The one-dimensional exponential model of N⁵⁺

Two electrons on a continuous line repel by w(r) = exp(−r/3), in atomic units. A nucleus of charge 7 attracts each with v(x) = −7 exp(−|x|/3). E is the lowest singlet, and E′ the lowest triplet.

Bounds, including those on v and orbital energies, are rounded outwards (lower ones down, upper ones up). Gaps come from the printed numbers.

Cutting the line at ±6 with Neumann conditions can only lower E, and v ≥ −0.948 outside. With one or two electrons out there, their repulsion dropped and the rest bounded as below, the energy is at least −5.680 − 0.948 = −6.628 or −2 × 0.948 = −1.896. So a lower bound for |x| < 6 holds on the whole line, up to −6.628.

At the nucleus, v(0) = −7. Inside the cuts, orbitals 1 to 3 have energies of at least −5.680, −4.136, −3.241. Dropping w gives E ≥ −2 × 5.680 = −11.360.

A preliminary trial state gives E ≤ −10.54. Bazley's inequality w ≥ P[P(w + c)⁻¹P]⁻¹P − c holds for any projection P and shift c > 0. If P keeps the orbital products with energy under the cutoff −10.54 + c, all others stay at or above −10.54, and a finite matrix gives the bound. For the orbitals (1,1) alone, ⟨w⟩ ≈ 0.821 would become 1/0.4321 − 1.5 ≈ 0.814 at c = 1.5. The cutoff −9.04 keeps (1,1) and (1,2), where 1/(w + 1.5) ≈ [[0.432, 0], [0, 0.442]]. From unrounded entries and orbital energies, H becomes [[−10.546, 0], [0, −9.053]], which gives −10.546. The best trial state's main configurations in the first eight orbitals have these uncertified weights.
orbitals | energy | in that matrix's lowest state | in the best trial state
(1,1) | −2 × 5.680 = −11.360 | 1.0000 | 0.9982
(1,3) | −5.680 − 3.241 = −8.921 | left out | 0.0011
(2,2) | −2 × 4.136 = −8.272 | left out | 0.0005
all others | – | under 0.0005 | 0.0002

Rayleigh–Ritz with walls at ±6 gives upper bounds, and gaps are relative to w's effect, 0.816.
c | cutoff | Neumann states | lower | upper | gap | time
1.5 | −9.04 | 2 | −10.5457 | −10.5388 | 0.85% | 20 ms
3 | −7.54 | 6 | −10.54416 | −10.54315 | 0.12% | 20 ms
5 | −5.54 | 17 | −10.54387 | −10.54352 | 0.043% | 30 ms
10 | −0.54 | 72 | −10.543758 | −10.543688 | 0.0086% | 30 ms
30 | 19.46 | 315 | −10.5437336 | −10.5437273 | 0.00077% | 90 ms
So −10.5437336 ≤ E ≤ −10.5437273. Removing one electron leaves N⁶⁺ in [−5.68000, −5.67999], costing 4.8637273 to 4.8637436.

The same method encloses the other state.
state | bound without w (inside the cuts) | main orbitals and weight | lower | upper | minus E
lowest triplet | −9.816 | (1,2), over 99% | −9.181630 | −9.181613 | [1.3620973, 1.3621206]

Heavier nuclei give:
nuclear charge | E | E′ − E
8 | [−12.28037, −12.28036] | [1.52639, 1.52641]
9 | [−14.02836, −14.02834] | [1.68385, 1.68388]
11 | [−17.55175, −17.55173] | [1.98218, 1.98221]